Choosing moments to bound the energy of a six-site cluster with eight bonds in the Hubbard model

The six sites have one orbital each, and the eight bonds are 1–2–3–4–5, 1–4, 1–6, 2–5 and 3–5. The Hamiltonian is H = −t Σ hᵢⱼ + U Σ nᵢ↑nᵢ↓, where hᵢⱼ = Σσ (c†ᵢσ cⱼσ + h.c.) hops along a bond. Here t = 1 and U = 2, so energies are in units of t.

E₀ is the lowest energy of this finite lattice model with five electrons. Which of 10 families of constraints raise a lower bound on it most cheaply?

Bounds are rounded outwards (lower ones down, upper ones up), and in the table of candidates, shares between 1.5% and 2% are rounded down. Unless stated otherwise, gaps and percentages come from the printed numbers.

The one-electron levels are −2.895, −1, 0, 0.603, 1 and 2.292, so five free electrons leave an open shell, with one in the orbital at 0, at a total of −7.79. With the interaction, the best determinant found gives E₀ ≤ −5.93619, and a Lanczos vector of spin 1/2 over 300 determinants gives E₀ ≤ −6.24480. Their difference, 0.30861, serves as the correlation energy.

A ground state chosen with total Sᶻ = ½ makes the matrix ⟨A†B⟩ positive semidefinite for A, B in any list of operators, and has ⟨A†(Σnᵢ − 5)⟩ = ⟨A†(Sᶻ − ½)⟩ = 0, so the least ⟨H⟩ under these conditions is a lower bound. The first list has 1, cᵢσ, nᵢ, nᵢ↑nᵢ↓, cᵢ↑cᵢ↓, the spins Sᵢ and their adjoints. Averaging over the four permutations of the sites that preserve H leaves 110 unknown moments, and the bound is −7.78694. No state has the optimal moments found. They make site 1 empty, single and double with probabilities p₀ = 0.000, p₁ = 1.000 and p₂ = 0.000, for which Cauchy–Schwarz limits √(⟨h₁₂⟩² + ⟨h₁₄⟩² + ⟨h₁₆⟩²) to √(8p₁)(√p₀ + √p₂) = 0.00, yet they have √(0.633² + 0.633² + 1.782²) = 1.99.

At site 1 the equations of motion are
  [c₁↑, H] = −c₂↑ − c₄↑ − c₆↑ + 2n₁↓c₁↑,
  [n₁↓c₁↑, H] = 2n₁↓c₁↑ − (n₁↓c₂↑ − S⁻₁c₂↓ + c†₂↓c₁↑c₁↓) − (n₁↓c₄↑ − S⁻₁c₄↓ + c†₄↓c₁↑c₁↓) − (n₁↓c₆↑ − S⁻₁c₆↓ + c†₆↓c₁↑c₁↓).
They suggest some of these 10 candidates, each taken together with adjoints, spin-rotated images and i ↔ j:
- Hubbard operators: nᵢ↓cᵢ↑ on the 6 sites
- bond hops: c†ᵢσ cⱼσ′ on the 8 bonds
- spin-dressed electrons: Sᶻᵢcⱼ↑ + S⁻ᵢcⱼ↓ on the 8 bonds
- charge-dressed electrons: nᵢcⱼ↑ on the 8 bonds
- pair-dressed holes: c†ⱼ↓cᵢ↑cᵢ↓ on the 8 bonds
- assisted hops: Σσ (nᵢ,−σ − ½)c†ᵢσ cⱼσ on the 8 bonds
- spin-dressed Hubbard operators: Sᶻᵢ(nⱼ↓ − ½)cⱼ↑ + S⁻ᵢ(nⱼ↑ − ½)cⱼ↓ on the 8 bonds
- distant spin dressings: Sᶻᵢcₖ↑ + S⁻ᵢcₖ↓ on the 5 pairs i, k two bonds apart
- distant pairs: cᵢσ cₖσ′ on the 5 pairs i, k two bonds apart
- three-site operators: the spin-½ parts of c†cc, one factor per site, on the 11 connected triples

Each round tries every candidate left. The table gives the share of the remaining gap that it closes, and in brackets the moments that it adds. Of those that close at least 2% and a third of the round's largest share, the best per added moment is kept. A row ends when its family is kept. We stop after six rounds. Figures for sets whose bounds aren't printed use unrounded values.

candidate | round 1 | round 2 | round 3 | round 4 | round 5 | round 6
Hubbard operators | 89% (44)
bond hops | 78% (176) | 17% (162) | 16% (142) | 14% (103) | 7% (103) | 4% (79)
spin-dressed electrons | 0% (139) | 76% (156) | 75% (229)
charge-dressed electrons | 48% (129) | 53% (143) | 48% (215) | 54% (235) | 47% (316)
pair-dressed holes | 58% (113) | 31% (141) | 22% (203) | 31% (236) | 15% (307) | 58% (349)
assisted hops | 54% (166) | 1% (141) | 5% (141) | 19% (122) | 4% (105) | 3% (74)
spin-dressed Hubbard operators | 1% (158) | 20% (156) | 27% (257) | 67% (242)
distant spin dressings | 0% (78) | 59% (89)
distant pairs | 8% (49) | 0% (39) | 0% (32) | 0% (32) | 0% (32) | 0% (32)
three-site operators | 1.5% (696) | 40% (828) | 47% (1008) | 86% (1017) | 88% (1281) | 95% (1175)

round | added | moments | largest block | seconds for the kept set | E₀ ≥ | gap/correlation energy
1 | Hubbard operators | 154 | 11 | 0.07 | −6.41470 | 55%
2 | distant spin dressings | 243 | 13 | 0.1 | −6.31378 | 22%
3 | spin-dressed electrons | 472 | 20 | 0.4 | −6.26190 | 5.5%
4 | spin-dressed Hubbard operators | 714 | 27 | 0.5 | −6.25052 | 1.9%
5 | charge-dressed electrons | 1030 | 34 | 2.3 | −6.24786 | 0.99%
6 | pair-dressed holes | 1379 | 41 | 2.5 | −6.24609 | 0.42%

The spin-dressed electrons work together with the Hubbard operators: they raise the bound by under 0.001 in round 1, but by 0.130 in round 2. Once the Hubbard operators are in, the gain from bond hops falls from 1.205 to 0.028. Leaving one family out of the final set multiplies its gap by 77 (Hubbard operators), 5.5 (distant spin dressings), 9.6 (spin-dressed electrons), 2.0 (spin-dressed Hubbard operators), 3.8 (charge-dressed electrons) and 2.4 (pair-dressed holes).

Here are some uncertified moments of the optima found, beside the symmetry-averaged trial state's. Spin correlations are left out where the energy needn't fix them yet.

moment | round 1 | round 2 | round 6 | trial state
⟨n₁⟩ | 0.938 | 0.958 | 0.982 | 0.983
⟨n₂⟩ | 0.906 | 0.890 | 0.885 | 0.885
⟨n₃⟩ | 0.679 | 0.693 | 0.678 | 0.678
⟨n₆⟩ | 0.892 | 0.875 | 0.891 | 0.891
⟨n₁↑n₁↓⟩ | 0.124 | 0.147 | 0.165 | 0.165
⟨n₂↑n₂↓⟩ | 0.075 | 0.087 | 0.096 | 0.096
⟨n₃↑n₃↓⟩ | 0.066 | 0.073 | 0.077 | 0.077
⟨n₆↑n₆↓⟩ | 0.071 | 0.087 | 0.101 | 0.101
⟨h₁₂⟩ | 0.649 | 0.620 | 0.607 | 0.605
⟨h₁₆⟩ | 1.497 | 1.599 | 1.633 | 1.635
⟨h₂₃⟩ | 0.823 | 0.819 | 0.827 | 0.827
⟨h₃₅⟩ | 1.280 | 1.309 | 1.314 | 1.315
⟨S₁·S₂⟩ | – | – | −0.047 | −0.047
⟨S₁·S₆⟩ | – | – | −0.427 | −0.428
⟨S₂·S₃⟩ | – | – | −0.088 | −0.088
⟨S₃·S₅⟩ | – | – | −0.212 | −0.212

The mean occupations per one-electron orbital, each rounded on its own, are:

level | round 1 | round 2 | round 6 | trial state
−2.895 | 1.979 | 1.968 | 1.964 | 1.964
−1.000 | 1.795 | 1.874 | 1.908 | 1.909
0.000 | 1.013 | 0.994 | 1.000 | 1.000
0.603 | 0.168 | 0.101 | 0.082 | 0.081
1.000 | 0.039 | 0.039 | 0.021 | 0.020
2.292 | 0.007 | 0.023 | 0.025 | 0.025

With the multipliers checked in interval arithmetic, the families kept give −6.24609 ≤ E₀ ≤ −6.24480. For other values of U, here is the bracket with the first list and Hubbard operators, and the share of it that one more family closes.

U | −8 | −2 | 1 | 4 | 8 | 16
E₀ ≤ | −19.872 | −10.050 | −6.933 | −5.270 | −4.257 | −3.517
E₀ ≥ | −21.096 | −10.374 | −6.985 | −5.705 | −5.005 | −4.405
bond hops | 8% | 33% | 24% | 12% | 11% | 6%
spin-dressed electrons | 17% | 26% | 74% | 77% | 75% | 72%
charge-dressed electrons | 33% | 58% | 63% | 35% | 28% | 32%
pair-dressed holes | 26% | 44% | 40% | 16% | 9% | 6%
assisted hops | 13% | 5% | 0.2% | 3% | 15% | 32%
spin-dressed Hubbard operators | 6% | 6% | 18% | 19% | 24% | 37%
distant spin dressings | 14% | 34% | 60% | 57% | 59% | 56%
distant pairs | 0% | 0% | 0% | 0% | 0% | 0%
three-site operators | 14% | 35% | 51% | 27% | 22% | 17%